Testing 13 moments of three boson modes

The a are boson annihilation operators. Does any state have these means?
  (a) ⟨a₁†a₁⟩ = 1.3, ⟨a₂†a₂⟩ = 0.24, ⟨a₃†a₁⟩ = −0.02, ⟨a₃†a₃⟩ = 0.16, ⟨a₂†²a₁⟩ = 0, ⟨a₃†a₂²⟩ = 0.14, ⟨a₃†a₂a₃⟩ = 0.12, ⟨a₃†²a₃²⟩ = 0.52, ⟨a₃†²a₂a₃⟩ = −0.28, ⟨a₁†a₂†a₁a₂⟩ = 0.42, ⟨a₂†a₃†a₁a₂⟩ = −0.12, ⟨a₂†a₃†a₁a₃⟩ = 0.7, ⟨a₂†a₃†a₂a₃⟩ = 0.12
  (b) ⟨a₁†a₁⟩ = 0.14, ⟨a₂†a₂⟩ = 1.24, ⟨a₃†a₁⟩ = 0.24, ⟨a₃†a₃⟩ = 0.6, ⟨a₂†²a₁⟩ = 0.3, ⟨a₃†a₂²⟩ = 0.46, ⟨a₃†a₂a₃⟩ = −0.32, ⟨a₃†²a₃²⟩ = 0.26, ⟨a₃†²a₂a₃⟩ = 0.04, ⟨a₁†a₂†a₁a₂⟩ = 0.04, ⟨a₂†a₃†a₁a₂⟩ = 0.18, ⟨a₂†a₃†a₁a₃⟩ = 0.12, ⟨a₂†a₃†a₂a₃⟩ = 0.46
  (c) ⟨a₁†a₁⟩ = 0.7, ⟨a₂†a₂⟩ = 0.9, ⟨a₃†a₁⟩ = 0.1, ⟨a₃†a₃⟩ = 0.1, ⟨a₂†²a₁⟩ = −0.1, ⟨a₃†a₂²⟩ = −0.2, ⟨a₃†a₂a₃⟩ = −0.2, ⟨a₃†²a₃²⟩ = 0.1, ⟨a₃†²a₂a₃⟩ = −0.1, ⟨a₁†a₂†a₁a₂⟩ = 0, ⟨a₂†a₃†a₁a₂⟩ = 0.1, ⟨a₂†a₃†a₁a₃⟩ = −0.1, ⟨a₂†a₃†a₂a₃⟩ = 0
  (d) ⟨a₁†a₁⟩ = 0.8, ⟨a₂†a₂⟩ = 0.8, ⟨a₃†a₁⟩ = 0.5, ⟨a₃†a₃⟩ = 0.45, ⟨a₂†²a₁⟩ = 0.2, ⟨a₃†a₂²⟩ = −0.3, ⟨a₃†a₂a₃⟩ = 0.1, ⟨a₃†²a₃²⟩ = 0, ⟨a₃†²a₂a₃⟩ = 0.1, ⟨a₁†a₂†a₁a₂⟩ = 0, ⟨a₂†a₃†a₁a₂⟩ = 0, ⟨a₂†a₃†a₁a₃⟩ = −0.2, ⟨a₂†a₃†a₂a₃⟩ = 0

(a) For A = x₁·a₂ + x₂·a₂†a₁ + x₃·a₂†a₃ + x₄·a₃†a₃ with real x, every state has ⟨A†A⟩ = xᵀMx ≥ 0. Here Mᵢⱼ is the real part of ⟨Oᵢ†Oⱼ⟩, for the operators O in A. The given means are real, so the adjoint of each operator has the same mean:
  M₁₁ = ⟨a₂†a₂⟩; M₁₂ = ⟨a₂†²a₁⟩; M₁₃ = ⟨a₃†a₂²⟩; M₁₄ = ⟨a₃†a₂a₃⟩
  M₂₂ = ⟨a₁†a₁⟩ + ⟨a₁†a₂†a₁a₂⟩; M₂₃ = ⟨a₃†a₁⟩ + ⟨a₂†a₃†a₁a₂⟩; M₂₄ = ⟨a₂†a₃†a₁a₃⟩
  M₃₃ = ⟨a₃†a₃⟩ + ⟨a₂†a₃†a₂a₃⟩; M₃₄ = ⟨a₃†²a₂a₃⟩
  M₄₄ = ⟨a₃†a₃⟩ + ⟨a₃†²a₃²⟩
With the given numbers, M = [[0.24, 0, 0.14, 0.12], [0, 1.72, −0.14, 0.7], [0.14, −0.14, 0.28, −0.28], [0.12, 0.7, −0.28, 0.68]]. No principal 2 × 2 minor is negative. Completing squares,
  50xᵀMx = (1/12)(12x₁ + 7x₃ + 6x₄)² + (7/204)(−12x₂ + 17x₃ − 30x₄)² + (1/34)(385x₂ + 2x₄)² − (8557/2)x₂².

The squared forms are independent, so a negative coefficient makes xᵀMx negative for some x, and no state has these means. For example, A = 2a₂ + a₂†a₁ − 2a₂†a₃ − 2a₃†a₃ demands −4⟨a₃†a₁⟩ + ⟨a₁†a₁⟩ + 4⟨a₂†a₂⟩ + 8⟨a₃†a₃⟩ + 4⟨a₂†²a₁⟩ − 8⟨a₃†a₂a₃⟩ − 8⟨a₃†a₂²⟩ − 4⟨a₂†a₃†a₁a₃⟩ − 4⟨a₂†a₃†a₁a₂⟩ + ⟨a₁†a₂†a₁a₂⟩ + 8⟨a₃†²a₂a₃⟩ + 4⟨a₂†a₃†a₂a₃⟩ + 4⟨a₃†²a₃²⟩ ≥ 0, but −4·(−0.02) + 1.3 + 4·0.24 + 8·0.16 − 8·0.12 − 8·0.14 − 4·0.7 − 4·(−0.12) + 0.42 + 8·(−0.28) + 4·0.12 + 4·0.52 = −0.04.

(b) With the given numbers, M = [[1.24, 0.3, 0.46, −0.32], [0.3, 0.18, 0.42, 0.12], [0.46, 0.42, 1.06, 0.04], [−0.32, 0.12, 0.04, 0.86]]. Completing squares,
  50xᵀMx = (5x₁ + 3x₂ + 7x₃ + 2x₄)² + 4(−3x₁ + x₃ − 3x₄)² + (x₁ − 62x₄)² − 3841x₄².

No state has these means: A = a₂ − 4a₂†a₁ + a₂†a₃ + a₃†a₃ demands −8⟨a₃†a₁⟩ + 16⟨a₁†a₁⟩ + ⟨a₂†a₂⟩ + 2⟨a₃†a₃⟩ − 8⟨a₂†²a₁⟩ + 2⟨a₃†a₂a₃⟩ + 2⟨a₃†a₂²⟩ − 8⟨a₂†a₃†a₁a₃⟩ − 8⟨a₂†a₃†a₁a₂⟩ + 16⟨a₁†a₂†a₁a₂⟩ + 2⟨a₃†²a₂a₃⟩ + ⟨a₂†a₃†a₂a₃⟩ + ⟨a₃†²a₃²⟩ ≥ 0, but −8·0.24 + 16·0.14 + 1.24 + 2·0.6 − 8·0.3 + 2·(−0.32) + 2·0.46 − 8·0.12 − 8·0.18 + 16·0.04 + 2·0.04 + 0.46 + 0.26 = −0.32.

(c) With the given numbers, M = [[0.9, −0.1, −0.2, −0.2], [−0.1, 0.7, 0.2, −0.1], [−0.2, 0.2, 0.1, −0.1], [−0.2, −0.1, −0.1, 0.2]]. Completing squares,
  10xᵀMx = (−2x₁ + 2x₂ + x₃ − x₄)² + (−4x₁ + x₂ + x₄)² + (1/2)(7x₁ + 2x₂)² − (71/2)x₁².

No state has these means: A = a₂ + 2a₂†a₃ + a₃†a₃ demands ⟨a₂†a₂⟩ + 5⟨a₃†a₃⟩ + 2⟨a₃†a₂a₃⟩ + 4⟨a₃†a₂²⟩ + 4⟨a₃†²a₂a₃⟩ + 4⟨a₂†a₃†a₂a₃⟩ + ⟨a₃†²a₃²⟩ ≥ 0, but 0.9 + 5·0.1 + 2·(−0.2) + 4·(−0.2) + 4·(−0.1) + 0.1 = −0.1.

(d) With the given numbers, M = [[0.8, 0.2, −0.3, 0.1], [0.2, 0.8, 0.5, −0.2], [−0.3, 0.5, 0.45, 0.1], [0.1, −0.2, 0.1, 0.45]]. Completing squares,
  20xᵀMx = (1/4)(8x₁ + 2x₂ − 3x₃ + x₄)² + (1/108)(46x₂ + 27x₃ + 11x₄)² + (2/2781)(−124x₂ + 103x₄)² − (1612/103)x₂².

No state has these means: A = a₂ − a₂†a₁ + a₂†a₃ − a₃†a₃ demands −2⟨a₃†a₁⟩ + ⟨a₁†a₁⟩ + ⟨a₂†a₂⟩ + 2⟨a₃†a₃⟩ − 2⟨a₂†²a₁⟩ − 2⟨a₃†a₂a₃⟩ + 2⟨a₃†a₂²⟩ + 2⟨a₂†a₃†a₁a₃⟩ − 2⟨a₂†a₃†a₁a₂⟩ + ⟨a₁†a₂†a₁a₂⟩ − 2⟨a₃†²a₂a₃⟩ + ⟨a₂†a₃†a₂a₃⟩ + ⟨a₃†²a₃²⟩ ≥ 0, but −2·0.5 + 0.8 + 0.8 + 2·0.45 − 2·0.2 − 2·0.1 + 2·(−0.3) + 2·(−0.2) − 2·0.1 = −0.3.